Bazley's projection for a perturbed oscillator in three dimensions

(a) A particle in three dimensions has H = −∇² + V with V = V₀ + P, V₀ = r² and P = 6/(r⁴ + r² + 1) (ħ²/2m = 1). E₀ is its lowest energy with angular momentum ℓ = 1. Bound E₀ from below using only matrix elements of 1/P.
(b) As in (a), with P = 12/(r⁴ + r² + 1).

Bounds are rounded outwards (lower ones down, upper ones up). Gaps and percentages come from the rounded numbers as printed.

(a) Writing ψ = rYf(r), with Y a spherical harmonic, makes f a radial function in 5 dimensions, with ∇²f = f″ + 4f′/r and weight r⁴.

With V₀ alone the levels are eₙ = 4n + 5, so E₀ ≥ 5. As P > 0, Cauchy–Schwarz gives P ≥ Σ|φᵢ⟩(M⁻¹)ᵢⱼ⟨φⱼ| over the first few eigenfunctions, with Mᵢⱼ = (φᵢ, φⱼ/P). This leaves all other levels unmoved. Here 1/P = r⁴/6 + r²/6 + 1/6. In units of ‖φ₀‖², integrals are averages over e^(−r²), with ⟨rⁿ⁺²⟩/⟨rⁿ⟩ = (n + 5)/2.

Start with φ₀ = e^(−r²/2):
  M₀₀ = ⟨1/6 + r²/6 + r⁴/6⟩ = 1/6 + 5/12 + 35/24 = 49/24
The lowest level moves to 5 + 24/49 = 269/49, which is under e₁ = 9 and so bounds E₀.

Add φ₁ = (1 − 2r²/5)e^(−r²/2), of energy 9 and squared norm 2/5:
  M₀₁ = ⟨1/6 + r²/10 + r⁴/10 − r⁶/15⟩ = 1/6 + 1/4 + 7/8 − 21/8 = −4/3
  M₁₁ = ⟨1/6 + r²/30 + 3r⁴/50 − 8r⁶/75 + 2r⁸/75⟩ = 1/6 + 1/12 + 21/40 − 21/5 + 231/40 = 47/20
On this span the operator is diag(e) + M⁻¹diag(‖φ‖²) = [[25129/4349, 768/4349], [1920/4349, 40317/4349]]. Its characteristic equation 4349E² − 65446E + 232617 = 0 has no root below 5.75, which is under e₂ = 13 and so bounds E₀.

Upper bound. Take f = (1 + r² + r⁴)φ with φ = e^(−r²), where the prefactor cancels the denominator of P. Averaging over the normalized φ², ⟨rⁿ⁺²⟩/⟨rⁿ⟩ = (n + 5)/4, so ⟨r²⟩ = 5/4, ⟨r⁴⟩ = 35/16, ⟨r⁶⟩ = 315/64, ⟨r⁸⟩ = 3465/256 and ⟨r¹⁰⟩ = 45045/1024. Then
  norm = ⟨r⁸ + 2r⁶ + 3r⁴ + 2r² + 1⟩ = 3465/256 + 315/32 + 105/16 + 5/2 + 1 = 8561/256
  kinetic = ⟨4r¹⁰ − 8r⁸ + 4r⁶⟩ = 45045/256 − 3465/32 + 315/16 = 22365/256
  potential = ⟨r¹⁰ + 2r⁸ + 3r⁶ + 8r⁴ + 7r² + 6⟩ = 45045/1024 + 3465/128 + 945/64 + 35/2 + 35/4 + 6 = 120909/1024
and E₀ ≤ (22365/256 + 120909/1024)/(8561/256) < 6.144.

So 5.750 ≤ E₀ ≤ 6.144, a gap of 42% of the shift that P causes (0.931). Numerically (uncertified) E₀ ≈ 5.9306. On the same scale the lower bounds 5.000, 5.489 and 5.750 miss it by 100%, 47% and 19%, and the upper by 23%.

(b) With V₀ alone the levels are eₙ = 4n + 5, so E₀ ≥ 5. Here 1/P = r⁴/12 + r²/12 + 1/12.

Start with φ₀ = e^(−r²/2):
  M₀₀ = ⟨1/12 + r²/12 + r⁴/12⟩ = 1/12 + 5/24 + 35/48 = 49/48
The lowest level moves to 5 + 48/49 = 293/49, which is under e₁ = 9 and so bounds E₀.

Add φ₁ = (1 − 2r²/5)e^(−r²/2), of energy 9 and squared norm 2/5:
  M₀₁ = ⟨1/12 + r²/20 + r⁴/20 − r⁶/30⟩ = 1/12 + 1/8 + 7/16 − 21/16 = −2/3
  M₁₁ = ⟨1/12 + r²/60 + 3r⁴/100 − 4r⁶/75 + r⁸/75⟩ = 1/12 + 1/24 + 21/80 − 21/10 + 231/80 = 47/40
On this span the operator is diag(e) + M⁻¹diag(‖φ‖²) = [[28513/4349, 1536/4349], [3840/4349, 41493/4349]]. Its characteristic equation 4349E² − 70006E + 270681 = 0 has no root below 6.45, which is under e₂ = 13 and so bounds E₀.

Upper bound. Take f = (1 + r² + r⁴)φ with φ = e^(−5r²/6), where the prefactor cancels the denominator of P. Averaging over the normalized φ², ⟨rⁿ⁺²⟩/⟨rⁿ⟩ = 3(n + 5)/10, so ⟨r²⟩ = 3/2, ⟨r⁴⟩ = 63/20, ⟨r⁶⟩ = 1701/200, ⟨r⁸⟩ = 56133/2000 and ⟨r¹⁰⟩ = 2189187/20000. Then
  norm = ⟨r⁸ + 2r⁶ + 3r⁴ + 2r² + 1⟩ = 56133/2000 + 1701/100 + 189/20 + 3 + 1 = 117053/2000
  kinetic = ⟨25r¹⁰/9 − 70r⁸/9 + 13r⁶/3 + 14r⁴/9 + r²/9⟩ = 243243/800 − 43659/200 + 7371/200 + 49/10 + 1/6 = 306433/2400
  potential = ⟨r¹⁰ + 2r⁸ + 3r⁶ + 14r⁴ + 13r² + 12⟩ = 2189187/20000 + 56133/1000 + 5103/200 + 441/10 + 39/2 + 12 = 5334147/20000
and E₀ ≤ (306433/2400 + 5334147/20000)/(117053/2000) < 6.739.

So 6.450 ≤ E₀ ≤ 6.739, a gap of 18% of the shift that P causes (1.63). Numerically (uncertified) E₀ ≈ 6.6344. On the same scale the lower bounds 5.000, 5.979 and 6.450 miss it by 100%, 40% and 11%, and the upper by 6.4%.